Laser alignment of 1,3-difluorobenzene at 30 GW/cm²

Treat 1,3-difluorobenzene (SMILES Fc1cccc(F)c1) as a rigid rotor with polarizabilities 12.38, 11.99 and 6.2 Å³ along its principal axes of inertia a, b and c (B3LYP/def2-SVPD), in a linearly polarized, nonresonant laser. With no angular momentum about the polarization, a state is a function of the polarization's direction n = (x, y, z) in that frame. In GHz, with L = −i n×∇ on the unit sphere, rounded rotational constants, a coupling of 0.3163 per Å³·GW/cm² and an isotropic shift dropped,

H = 3.73 L_x² + 1.75 L_y² + 1.19 L_z² − 58.6x² − 54.9y².

Ignoring nuclear spin, bound the ground level E, the distance δ to the lowest level that is odd under n → −n, and the alignment ⟨x²⟩. All claims are about this model, not about experiment.

Bounds, including derived ones, are rounded outwards (lower ones down, upper ones up). Percentages come from the printed numbers.

Write X = x², Y = y² and Z = z², so that X + Y + Z = 1. Since ‖(iL_x − w·yz)ψ‖² ≥ 0, L_x² ≥ w(Z − Y) − w²YZ for any real w, and cyclically for the other axes. The choices w = (−2.8, 4.7, −1.9) give

3.73 L_x² ≥ −10.444(Z − Y) − 29.2432YZ,
1.75 L_y² ≥ 8.225(X − Z) − 38.6575ZX,
1.19 L_z² ≥ −2.261(Y − X) − 4.2959XY,

so H ≥ U ≈ −48.114X − 46.717Y − 18.669Z − 29.243YZ − 38.658ZX − 4.296XY. A quadratic on a triangle is lowest at a corner, or at a stationary point of an edge or of the inside. The corners give −48.114, −46.717 and −18.669, and the stationary points −46.729 at (0, 0.98, 0.02), −48.663 at (0.881, 0, 0.119), −48.603 at (0.663, 0.337, 0) and −48.793 at (0.712, 0.205, 0.083). Hence E ≥ −48.80, where the potential alone gives −58.6.

The table shows what each square is worth, with the other w's optimized again. If the w's add to zero, U is the local energy of the exponential of a quadratic form, as in Barta's method. Slack is the distance to the best upper bound below, −47.736977249, relative to the zero-point energy 10.9.

choice | bound | slack
all three free | −48.80 | 9.8%
sum zero: (−2.8, 4.7, −1.9) | −48.80 | 9.8%
without 3.73 L_x² | −52.87 | 47%
without 1.75 L_y² | −54.32 | 60%
without 1.19 L_z² | −50.18 | 22%

Here the third free parameter gains almost nothing over Barta's form.

From above, |x|³ has ⟨x²⟩ = 7/9 and energy 2.94·9/5 − 58.6·7/9 − 54.9/9, so E ≤ −46.38, too high by 12% of the zero-point energy. To converge, keep the spherical harmonics of one parity up to degree J (Ritz's upper bound), and among the rest replace the potential by −58.6. That lowers H and leaves only degree J + 2 coupled, while higher degrees lie above 1.19(J + 4)(J + 5) − 58.6.

J (even, odd) | E | odd level | δ | time
0, 1 | [−59, −37] | [−52.2, −43.1] | [−16, 16] | 10 ms
2, 3 | [−48.8, −46.7] | [−47.53, −47.10] | [−0.9, 1.7] | 10 ms
4, 5 | [−47.753, −47.699] | [−47.3658, −47.3579] | [0.333, 0.396] | 10 ms
6, 7 | [−47.73710, −47.73645] | [−47.363931, −47.363866] | [0.37251, 0.37324] | 20 ms
8, 9 | [−47.7369778, −47.7369741] | [−47.36392069, −47.36392042] | [0.373053, 0.373058] | 30 ms
10, 11 | [−47.736977262, −47.736977249] | [−47.363920653, −47.363920650] | [0.373056, 0.373057] | 40 ms

This passes the three squares at J = 4. Without the laser δ would be 2.94, so it is now 0.13 of that. E is concave in the coefficient 58.6 of −x², with slope −⟨x²⟩. It is at least −47.3305 at 58 and −48.1493 at 59.2, and at most −47.7369 midway. So (−47.3305 + 47.7369)/0.6 ≤ ⟨x²⟩ ≤ (−47.7369 + 48.1493)/0.6, and the a axis of 1,3-difluorobenzene has 0.677 ≤ ⟨x²⟩ ≤ 0.688. The last Ritz state has means (0.682, 0.22, 0.097) for (X, Y, Z), uncertified.

Gaps and ratios use the printed bounds unless stated. Intermediate decimals and uncertified values are each rounded from full precision.